Euler–Rayleigh sums for a finite-range well in four dimensions

(a) A particle in four dimensions has H = p² − λv, with ħ = 1, v = r³ for r < 1 and v = 0 beyond. Enclose the coupling λ₁ above which it has a negative level with angular momentum ℓ = 1. Also bound the next such coupling λ₂ with the same symmetry.
(b) As in (a), with ℓ = 3.

Bounds are rounded outwards (lower ones down, upper ones up). Gaps and percentages come from the rounded numbers as printed.

(a) Writing ψ = rYf(r), with Y a spherical harmonic, makes f a radial function in 6 dimensions, with ∇²f = f″ + 5f′/r and weight r⁵. At zero energy f ∝ 1/r⁴ outside, so f′(1) = −4f(1). The regular solution of −∇²f = λvf is Σ(−λ)ᵏfₖ, with f₀ = 1, and each rⁿ in vfₖ puts rⁿ⁺²/((n + 2)(n + 6)) into fₖ₊₁. With cₖ = fₖ(1) + fₖ′(1)/4, Σ(−λ)ᵏcₖ is entire of order ½ and equals Π(1 − λ/λⱼ). Newton's identities give sₖ = Σλⱼ⁻ᵏ, and sₖ^(−1/k) < λ₁ < sₖ₋₁/sₖ.

Order 1:
  f₁ = r⁵/45
  c₁ = 1/20
  s₁ = c₁ = 1/20
so λ₁ ≥ 20.

Order 2:
  f₂ = r¹⁰/6300
  c₂ = 1/1800
  s₂ = c₁s₁ − 2c₂ = 1/400 − 1/900 = 1/720
so λ₁ ≥ 26.83 and λ₁ ≤ 36.

Order 3:
  f₃ = r¹⁵/1795500
  c₃ = 1/378000
  s₃ = c₁s₂ − c₂s₁ + 3c₃ = 1/14400 − 1/36000 + 1/126000 = 1/20160
so λ₁ ≥ 27.216 and λ₁ ≤ 28.

Order 4:
  f₄ = r²⁰/861840000
  c₄ = 1/143640000
  s₄ = c₁s₃ − c₂s₂ + c₃s₁ − 4c₄ = 1/403200 − 1/1296000 + 1/7560000 − 1/35910000 = 5/2757888
so λ₁ ≥ 27.2522 and λ₁ ≤ 27.36.

So 27.2522 ≤ λ₁ ≤ 27.3600, a gap of 0.40% of λ₁ itself. Numerically (uncertified) λ₁ ≈ 27.25691. On the same scale the lower bounds 20.0000, 26.8300, 27.2160 and 27.2522 miss it by 27%, 1.6%, 0.15% and 0.017%, and the upper bounds 36.0000, 28.0000 and 27.3600 by 32%, 2.7% and 0.38%.

Removing the first term from s₂, which works best, gives λ₂ ≥ (1/720 − 1/27.36²)^(−1/2) ≥ 137.3, against about 169.2 (uncertified).

(b) Writing ψ = r³Yf(r), with Y a spherical harmonic, makes f a radial function in 10 dimensions, with ∇²f = f″ + 9f′/r and weight r⁹. At zero energy f ∝ 1/r⁸ outside, so f′(1) = −8f(1). The regular solution of −∇²f = λvf is Σ(−λ)ᵏfₖ, with f₀ = 1, and each rⁿ in vfₖ puts rⁿ⁺²/((n + 2)(n + 10)) into fₖ₊₁. With cₖ = fₖ(1) + fₖ′(1)/8, Σ(−λ)ᵏcₖ is entire of order ½ and equals Π(1 − λ/λⱼ).

Order 1:
  f₁ = r⁵/65
  c₁ = 1/40
  s₁ = c₁ = 1/40
so λ₁ ≥ 40.

Order 2:
  f₂ = r¹⁰/11700
  c₂ = 1/5200
  s₂ = c₁s₁ − 2c₂ = 1/1600 − 1/2600 = 1/4160
so λ₁ ≥ 64.4 and λ₁ ≤ 104.

Order 3:
  f₃ = r¹⁵/4036500
  c₃ = 1/1404000
  s₃ = c₁s₂ − c₂s₁ + 3c₃ = 1/166400 − 1/208000 + 1/468000 = 1/299520
so λ₁ ≥ 66.9 and λ₁ ≤ 72.

Order 4:
  f₄ = r²⁰/2260440000
  c₄ = 1/645840000
  s₄ = c₁s₃ − c₂s₂ + c₃s₁ − 4c₄ = 1/11980800 − 1/21632000 + 1/56160000 − 1/161460000 = 7/143290368
so λ₁ ≥ 67.263 and λ₁ ≤ 68.343.

So 67.263 ≤ λ₁ ≤ 68.343, a gap of 1.6% of λ₁ itself. Numerically (uncertified) λ₁ ≈ 67.3444. On the same scale the lower bounds 40.000, 64.400, 66.900 and 67.263 miss it by 41%, 4.4%, 0.66% and 0.12%, and the upper bounds 104.000, 72.000 and 68.343 by 54%, 6.9% and 1.5%.

Removing the first term from s₂, which works best, gives λ₂ ≥ (1/4160 − 1/68.343²)^(−1/2) ≥ 195, against about 258.6 (uncertified).